A particle in a wavy disc with the harmonics 1, 4 and 6

A hard wall follows (0.8ρ cos t, ρ sin t), with ρ = 1 + 0.3 cos t + 0.05 cos 4t + 0.05 cos 6t. Bound the lowest eigenvalue λ of the continuum −∇² inside.

Bounds, including those on the sums u and v, are rounded outwards (lower ones down, upper ones up). Percentages come from the printed bounds.

The area is 0.838π, so Faber–Krahn gives λ ≥ 6.901. In polar coordinates, these two sums solve −∇²ψ = k²ψ exactly, for k = 2.63 and 2.77:

u = J₀(2.63r) + 0.76 J₁(2.63r) cos θ − 0.24 J₂(2.63r) cos 2θ − 0.35 J₃(2.63r) cos 3θ + 2.3 J₄(2.63r) cos 4θ − 6.4 J₅(2.63r) cos 5θ + 30 J₆(2.63r) cos 6θ − 63 J₇(2.63r) cos 7θ
v = J₀(2.77r) + 0.91 J₁(2.77r) cos θ − 0.17 J₂(2.77r) cos 2θ − 0.36 J₃(2.77r) cos 3θ + 2.1 J₄(2.77r) cos 4θ − 5.2 J₅(2.77r) cos 5θ + 21 J₆(2.77r) cos 6θ − 39 J₇(2.77r) cos 7θ

Along the part of the wall that symmetry doesn't repeat, with each term rounded to three decimals and left out if that gives zero:

t | r, θ | u on the wall | v on the wall
0° | 1.120, 0.0° | −0.241 + 0.273 − 0.116 − 0.105 + 0.287 − 0.255 + 0.310 − 0.143 = 0.010 | −0.293 + 0.273 − 0.083 − 0.118 + 0.306 − 0.257 + 0.286 − 0.123 = −0.009
15° | 1.071, 18.5° | −0.192 + 0.291 − 0.092 − 0.055 + 0.069 + 0.010 − 0.088 + 0.068 = 0.011 | −0.249 + 0.303 − 0.066 − 0.062 + 0.074 + 0.010 − 0.081 + 0.059 = −0.012
30° | 1.012, 35.8° | −0.126 + 0.279 − 0.035 + 0.026 − 0.167 + 0.165 − 0.147 + 0.024 = 0.019 | −0.187 + 0.301 − 0.026 + 0.030 − 0.180 + 0.168 − 0.136 + 0.021 = −0.009
45° | 1.052, 51.3° | −0.172 + 0.200 + 0.025 + 0.084 − 0.214 + 0.045 + 0.136 − 0.095 = 0.009 | −0.230 + 0.210 + 0.018 + 0.095 − 0.230 + 0.046 + 0.126 − 0.083 = −0.048
60° | 1.121, 65.2° | −0.242 + 0.114 + 0.075 + 0.101 − 0.046 − 0.212 + 0.266 + 0.016 = 0.072 | −0.294 + 0.114 + 0.054 + 0.113 − 0.049 − 0.214 + 0.245 + 0.014 = −0.017
75° | 1.089, 77.9° | −0.211 + 0.062 + 0.105 + 0.059 + 0.175 − 0.197 − 0.080 + 0.119 = 0.032 | −0.266 + 0.063 + 0.075 + 0.067 + 0.187 − 0.199 − 0.074 + 0.103 = −0.044
90° | 1.000, 90.0° | −0.111 + 0.111 + 0.201 − 0.168 = 0.033 | −0.173 + 0.081 + 0.216 − 0.156 = −0.032
105° | 0.936, 102.1° | −0.029 − 0.081 + 0.096 − 0.043 + 0.107 + 0.101 − 0.035 − 0.044 = 0.072 | −0.093 − 0.090 + 0.071 − 0.050 + 0.116 + 0.104 − 0.032 − 0.038 = −0.012
120° | 0.835, 114.8° | 0.113 − 0.177 + 0.061 − 0.054 − 0.017 + 0.057 + 0.052 − 0.002 = 0.033 | 0.049 − 0.205 + 0.046 − 0.063 − 0.019 + 0.059 + 0.049 − 0.002 = −0.086
135° | 0.668, 128.7° | 0.365 − 0.276 + 0.016 − 0.029 − 0.044 − 0.006 + 0.011 + 0.005 = 0.042 | 0.310 − 0.331 + 0.012 − 0.034 − 0.049 − 0.006 + 0.010 + 0.004 = −0.084
150° | 0.568, 144.2° | 0.515 − 0.343 − 0.017 − 0.006 − 0.021 − 0.011 − 0.005 − 0.001 = 0.111 | 0.470 − 0.419 − 0.013 − 0.007 − 0.024 − 0.012 − 0.005 = −0.010
165° | 0.599, 161.5° | 0.469 − 0.409 − 0.048 + 0.014 + 0.009 − 0.001 − 0.003 − 0.001 = 0.030 | 0.421 − 0.496 − 0.037 + 0.016 + 0.010 − 0.001 − 0.003 − 0.001 = −0.091
180° | 0.640, 180.0° | 0.408 − 0.438 − 0.067 + 0.029 + 0.042 + 0.020 + 0.013 + 0.003 = 0.010 | 0.356 − 0.529 − 0.051 + 0.034 + 0.046 + 0.021 + 0.013 + 0.003 = −0.107

A fine grid with a bound on the second derivative proves u ≥ 0.0083 and v ≤ −0.0080 on the whole wall. As v(0) = 1, a nodal domain of v lies inside, so λ ≤ 2.77² = 7.6729. If u were negative somewhere inside, that nodal domain would have the level 2.63², and so by Faber–Krahn an area of at least 0.8360π. For r ≤ 0.1, |Jₘ(x)| ≤ (x/2)ᵐ/m! gives u ≥ J₀(0.263) − 0.103 > 0. The remaining area 0.828π is too small. So u is positive, and by Barta λ ≥ 2.63² = 6.9169. Linear programs for the coefficients, which must leave a margin for the gaps in the grid, give:

highest order | lower | upper | gap/upper | time
0 | 4.5 | 18.1 | 75% | 0.2 s
1 | 5.58 | 8.66 | 36% | 0.3 s
2 | 6.19 | 8.23 | 25% | 0.2 s
4 | 6.60 | 7.90 | 16% | 0.4 s
7 | 7.02 | 7.57 | 7.3% | 0.7 s
11 | 7.16 | 7.42 | 3.5% | 0.9 s
17 | 7.19 | 7.38 | 2.6% | 1.2 s

The best lower bound, 7.19, beats Faber–Krahn by 4.2%.